Bose–Hubbard model on the honeycomb lattice at filling 1/3

Each site of the infinite honeycomb lattice holds any number of bosons, n = b†b. A site has 3 neighbours.
H = −Σ_⟨ij⟩ K_ij + Σ u_i, with K_ij = b_i†b_j + h.c. and u = 5n(n − 1).
Bound e, the lowest energy per site at mean density ⟨n⟩ = 1/3.

Bounds and percentage ranges are rounded outwards (lower ends down, upper ends up). Gaps and other percentages come from the printed numbers.

Anderson's bound writes H as a sum of overlapping cluster Hamiltonians h, each at least its lowest level. A chemical potential handles the density: replacing u by v = u + 3n shifts e by 1. Each h conserves N = Σ n, so small N can be diagonalized (levels at or near the minimum are rounded down, to certified floors). For the tail of large N, h is bounded by a sum of one-site floors, since ±K_ij ≤ n_i + n_j.
A bond has h = −K₁₂ + (1/3)(v₁ + v₂). On |1, 1⟩, |2, 0⟩ (symmetrized) it is [2, −2; −2, 16/3]. For N = 0…2 the lowest levels are 0, −0.0001, 1.063. For whole n the floor is (5/3)n² − (5/3)n ≥ 0 on each end, so h ≥ 0 for all N. So e ≥ −1 + 3/2 × (−0.0001) ≥ −1.001.

For the star of bonds around a site, let h be 0.51u + 1.05n at the centre, plus the mean of 0.49u + 0.81n − 1.5K over its 3 neighbours. For N = 0…4 the lowest levels are 0, −0.2898, −0.2893, −0.043, 0.656. For whole n the floor is 2.55n² − 3n ≥ n − 1.45 on the centre and (49/60)n² − (157/150)n ≥ n − 1.23 on each of 3 tips, so h ≥ N − 5.14, which is at least −0.14 from N = 5 on. The stars add up to H with u replaced by u + 1.86n, so e ≥ −0.62 − 0.2898 ≥ −0.910.

Trial states bound e from above. The best Gutzwiller product of one-site states that was found has probabilities P(0), P(1), … ≈ 0.675, 0.317, 0.008, <0.001, … with |⟨b⟩| = 0.54. From its unrounded amplitudes, on-site energy 0.084 and hopping −0.861 give e ≤ −0.777. Products of clusters of 2 sites, holding 1/3 of the bonds, give −0.788. Those of 4 sites, holding 1/2 of the bonds, give −0.795.

In the table, a cluster's bonds first have equal weights within a class, each with its share of its ends. Then each u, n and bond gets its own weight. The chemical potential is optimized for every entry. Sectors up to the listed N are certified one by one, on symmetric states, which hold the lowest level by Perron–Frobenius. A double star is a bond and every bond that touches it. A ball of radius 2 has the sites within two steps of one, and their bonds. Gaps from the reweighted bounds to −0.795 are relative to T = 0.867, the size of the hopping energy in the cluster product.
clusters | sites | N ≤ | states in the largest sector | e ≥ (equal) | e ≥ (reweighted) | gap | seconds
bonds | 2 | 24 | 13 | −1.001 | −1.001 | 24% | 0.06
stars | 4 | 5 | 16 | −0.915 | −0.910 | 13% | 0.06
double stars | 6 | 7 | 154 | −0.902 | −0.889 | 11% | 0.1
hexagons | 6 | 7 | 76 | −0.905 | −0.905 | 13% | 0.05
balls of radius 2 | 10 | 13 | 21136 | −0.877 | −0.857 | 7.2% | 5

Once averaged over the lattice's symmetries, a state has the same ⟨n⟩, ⟨u⟩ and ⟨K⟩ throughout each class, and reweighting exploits that. The optimum of the equally weighted balls of radius 2 has these uncertified averages:
part | averages | its best share of the class's u or K
α: 1 site of degree 3 | ⟨n⟩ = 0.29, ⟨u⟩ = 0.049 | 0.30
β: 3 sites of degree 3 | ⟨n⟩ = 0.36, ⟨u⟩ = 0.038 | 0.51
γ: 6 sites of degree 1 | ⟨n⟩ = 0.32, ⟨u⟩ = 0.026 | 0.19
3 bonds α–β | ⟨K⟩ = 0.53 | 0.61
6 bonds β–γ | ⟨K⟩ = 0.65 | 0.39
After reweighting, ⟨u⟩ = 0.049 on sites and ⟨K⟩ = 0.60 on bonds. Leaving the weights of n, of u or of the bonds unoptimized gives −0.869, −0.861 or −0.874. With all weights free, also making equivalent sites agree on every P(n) up to n = 4 adds nothing visible. At the reweighted optimum (−0.857) the 10-site cluster has N = 3 and 4 with weights 0.67 and 0.33, and P(n) ≈ 0.672, 0.323, 0.005, <0.001, … on a site of degree 3, against 0.674, 0.319, 0.007, <0.001, … in the cluster product. Thus −0.857 ≤ e ≤ −0.795, and the Gutzwiller bound is too high by 2.0% to 9.3% of T.

With the hopping scaled by s, using reweighted double stars:
s | e ≥ | Gutzwiller e ≤ | its largest |⟨b⟩|
1/4 | −0.213 | −0.174 | 0.49
1/2 | −0.433 | −0.364 | 0.51
3/4 | −0.659 | −0.565 | 0.53
5/4 | −1.123 | −0.995 | 0.54
3/2 | −1.360 | −1.219 | 0.55
2 | −1.839 | −1.679 | 0.56
As e is concave in s, the true hopping energy at s = 1 is at least (−1.839 + 0.795)/1 = −1.044 and at most (−0.795 + 0.213)/0.75 = −0.776.